Order of two Bloch levels at U in an orthorhombic lattice with space group Pmna

A particle in the infinite continuum has H = −∇² + V, with

V = C₁ − 0.8 C₂ + 0.8 C₃
C₁ = cos x cos z
C₂ = sin y sin z
C₃ = cos x cos y cos z

The coordinates are the phases bᵢ·r of the cell's reciprocal basis, so ∇² = ∂x² + 1.5∂y² + 0.5∂z², with energies in units of ħ²b₁²/2m. Reciprocal vectors G = (h, j, l) have integer entries, and |G|² = h² + 1.5j² + 0.5l².

At Bloch vector k = (1/2, 0, 1/2), sector A is even under (x, y, z) → (−x, −y, −z), and odd under (−x, y, z). Sector B is odd under (−x, y, z) and (−x, −y, −z). Bound their lowest levels, E_A and E_B, and Δ = E_B − E_A.

Bounds are rounded outwards (lower ones down, upper ones up), and each term in a sum's upper bound is rounded up. Percentages, and bounds on Δ for this V, come from the printed numbers.

Term by term V ≥ −(1×1 + 0.8×1 + 0.8×1) = −2.6, and subdividing the cell proves V ≥ v = −1.81.

Sector A has symmetrized waves of kinetic energy 0.375, 1.375, 1.875, …, of which twelve are needed.

function | kinetic energy t | mean square
f₁ = sin(x/2) sin(z/2) | 0.375 | 1/4
f₂ = sin(x/2) sin(3z/2) | 1.375 | 1/4
f₃ = sin(x/2) sin(y + z/2) | 1.875 | 1/4
f₄ = sin(x/2) sin(y − z/2) | 1.875 | 1/4
f₅ = sin(3x/2) sin(z/2) | 2.375 | 1/4
f₆ = sin(x/2) sin(y + 3z/2) | 2.875 | 1/4
f₇ = sin(x/2) sin(y − 3z/2) | 2.875 | 1/4
f₈ = sin(3x/2) sin(3z/2) | 3.375 | 1/4
f₉ = sin(3x/2) sin(y + z/2) | 3.875 | 1/4
f₁₀ = sin(3x/2) sin(y − z/2) | 3.875 | 1/4
f₁₁ = sin(3x/2) sin(y + 3z/2) | 4.875 | 1/4
f₁₂ = sin(3x/2) sin(y − 3z/2) | 4.875 | 1/4

C₁f₁ = (1/4) f₁ − (1/4) f₂ − (1/4) f₅ + (1/4) f₈
C₂f₁ = (1/4) f₃ + (1/4) f₄ − (1/4) f₆ − (1/4) f₇
C₃f₁ = (1/8) f₃ − (1/8) f₄ − (1/8) f₆ + (1/8) f₇ − (1/8) f₉ + (1/8) f₁₀ + (1/8) f₁₁ − (1/8) f₁₂
Vf₁ = 0.25 f₁ − 0.25 f₂ − 0.1 f₃ − 0.3 f₄ − 0.25 f₅ + 0.1 f₆ + 0.3 f₇ + 0.25 f₈ − 0.1 f₉ + 0.1 f₁₀ + 0.1 f₁₁ − 0.1 f₁₂

So f₁ has energy θ = 0.375 + 0.25 = 0.625, and squared couplings (after normalization) w₂ = 0.25² = 0.0625, w₃ = 0.1² = 0.01, w₄ = 0.3² = 0.09, w₅ = 0.25² = 0.0625, w₆ = 0.1² = 0.01, w₇ = 0.3² = 0.09, w₈ = 0.25² = 0.0625, w₉ = 0.1² = 0.01, w₁₀ = 0.1² = 0.01, w₁₁ = 0.1² = 0.01 and w₁₂ = 0.1² = 0.01. W = V − v is nonnegative with mean 2.06 in f₁, so Cauchy–Schwarz gives W ≥ |Wf₁⟩⟨Wf₁|/⟨f₁, Wf₁⟩ (Aronszajn). This rank-one term lifts the lowest level of −∇² + v from −1.435 to at least E, for any E between that and the next level, −0.435, at which Σ w/(t + v − E) ≤ 2.06²/(E + 1.435) − 2.06. At E = −0.47 the left side is 0.0625/0.035 + 0.1/0.535 + 0.0625/1.035 + 0.1/1.535 + 0.0625/2.035 + 0.02/2.535 + 0.02/3.535 ≤ 1.786 + 0.187 + 0.061 + 0.066 + 0.031 + 0.008 + 0.006 = 2.145 and the right is at least 2.337, so E_A ≥ −0.47. V averages 0 in f₂, so f₁ + u f₂ has energy (0.625 − 0.5 u + 1.375 u²)/(1 + u²), and u = 0.3 gives E_A ≤ 0.55.

Sector B starts at t = 0.375, 1.375, 1.875, …, of which twelve are needed.

function | t | mean square
g₁ = sin(x/2) cos(z/2) | 0.375 | 1/4
g₂ = sin(x/2) cos(3z/2) | 1.375 | 1/4
g₃ = sin(x/2) cos(y + z/2) | 1.875 | 1/4
g₄ = sin(x/2) cos(y − z/2) | 1.875 | 1/4
g₅ = sin(3x/2) cos(z/2) | 2.375 | 1/4
g₆ = sin(x/2) cos(y + 3z/2) | 2.875 | 1/4
g₇ = sin(x/2) cos(y − 3z/2) | 2.875 | 1/4
g₈ = sin(3x/2) cos(3z/2) | 3.375 | 1/4
g₉ = sin(3x/2) cos(y + z/2) | 3.875 | 1/4
g₁₀ = sin(3x/2) cos(y − z/2) | 3.875 | 1/4
g₁₁ = sin(3x/2) cos(y + 3z/2) | 4.875 | 1/4
g₁₂ = sin(3x/2) cos(y − 3z/2) | 4.875 | 1/4

C₁g₁ = −(1/4) g₁ − (1/4) g₂ + (1/4) g₅ + (1/4) g₈
C₂g₁ = −(1/4) g₃ + (1/4) g₄ − (1/4) g₆ + (1/4) g₇
C₃g₁ = −(1/8) g₃ − (1/8) g₄ − (1/8) g₆ − (1/8) g₇ + (1/8) g₉ + (1/8) g₁₀ + (1/8) g₁₁ + (1/8) g₁₂
Vg₁ = −0.25 g₁ − 0.25 g₂ + 0.1 g₃ − 0.3 g₄ + 0.25 g₅ + 0.1 g₆ − 0.3 g₇ + 0.25 g₈ + 0.1 g₉ + 0.1 g₁₀ + 0.1 g₁₁ + 0.1 g₁₂

Here θ = 0.375 − 0.25 = 0.125, and w₂ = 0.25² = 0.0625, w₃ = 0.1² = 0.01, w₄ = 0.3² = 0.09, w₅ = 0.25² = 0.0625, w₆ = 0.1² = 0.01, w₇ = 0.3² = 0.09, w₈ = 0.25² = 0.0625, w₉ = 0.1² = 0.01, w₁₀ = 0.1² = 0.01, w₁₁ = 0.1² = 0.01 and w₁₂ = 0.1² = 0.01. Now W has mean 1.56, and E = −0.52 lies between −1.435 and −0.435. The sum is 0.0625/0.085 + 0.1/0.585 + 0.0625/1.085 + 0.1/1.585 + 0.0625/2.085 + 0.02/2.585 + 0.02/3.585 ≤ 0.736 + 0.171 + 0.058 + 0.064 + 0.030 + 0.008 + 0.006 = 1.073, against 1.56²/0.915 − 1.56 ≥ 1.099, so E_B ≥ −0.52. V averages 0 in g₂, so g₁ + u g₂ has energy (0.125 − 0.5 u + 1.375 u²)/(1 + u²), and u = 0.19 gives E_B ≤ 0.08.

So far −1.07 ≤ Δ ≤ 0.55, which leaves the order open. Now let P project on a sector's n functions of least kinetic energy, listed above or not. Ritz's upper bound ignores the rest. Schur's lower bound keeps the couplings to them, but lowers V to −1.81 among them. Aronszajn's lowers W = V + 1.81 ≥ 0 to WP(PWP)⁻¹PW, and also bounds the second level, which Temple's inequality needs.

sector | n | Ritz (upper) | Schur | Aronszajn | Temple | (upper − best lower)/splitting | time
A | 1 | 0.63 | −0.52 | −0.47 | no bound | 238% | 5 ms
A | 4 | 0.44 | 0.21 | 0.25 | −0.98 | 41% | 5 ms
A | 9 | 0.389 | 0.364 | 0.366 | 0.295 | 5.0% | 5 ms
A | 20 | 0.3761 | 0.3732 | 0.3733 | 0.3561 | 0.61% | 6 ms
A | 44 | 0.373992 | 0.373944 | 0.373945 | 0.373362 | 0.010% | 8 ms
A | 99 | 0.37395133 | 0.37395093 | 0.37395094 | 0.37394257 | 8.4×10⁻⁵% | 24 ms
B | 1 | 0.13 | −0.59 | −0.52 | no bound | 141% | 4 ms
B | 4 | 0.04 | −0.25 | −0.20 | −0.56 | 52% | 5 ms
B | 9 | −0.065 | −0.103 | −0.099 | −0.152 | 7.4% | 5 ms
B | 20 | −0.0858 | −0.0887 | −0.0886 | −0.0999 | 0.61% | 7 ms
B | 44 | −0.088021 | −0.088108 | −0.088105 | −0.088760 | 0.018% | 11 ms
B | 99 | −0.08809552 | −0.08809602 | −0.08809601 | −0.08810301 | 0.00011% | 29 ms

Hence −0.46204734 ≤ Δ ≤ −0.46204646, and B is lower. Among all the levels at this k (uncertified), E_A is shared by bands 3 and 4 and E_B is shared by bands 1 and 2.

First-order perturbation theory gives Δ = −0.5. Second order gives 0.625 − 0.0625/1 − 0.1/1.5 − 0.0625/2 − 0.1/2.5 − 0.0625/3 − 0.02/3.5 − 0.02/4.5 ≈ 0.3936 for A, which is provably too high, by about 4.3% of |Δ|. For B it gives 0.125 − 0.0625/1 − 0.1/1.5 − 0.0625/2 − 0.1/2.5 − 0.0625/3 − 0.02/3.5 − 0.02/4.5 ≈ −0.1064, which is provably too low, by about 4.0% of |Δ|.

With λV in place of V, second order predicts Δ ≈ −0.5 λ.

λ | predicted | certified Δ
−1 | 0.500 | [0.462, 0.463]
0.25 | −0.125 | [−0.125, −0.124]
0.5 | −0.250 | [−0.246, −0.245]
1 | −0.500 | [−0.463, −0.462]
2 | −1.00 | [−0.775, −0.774]
4 | −2.00 | [−1.21, −1.20]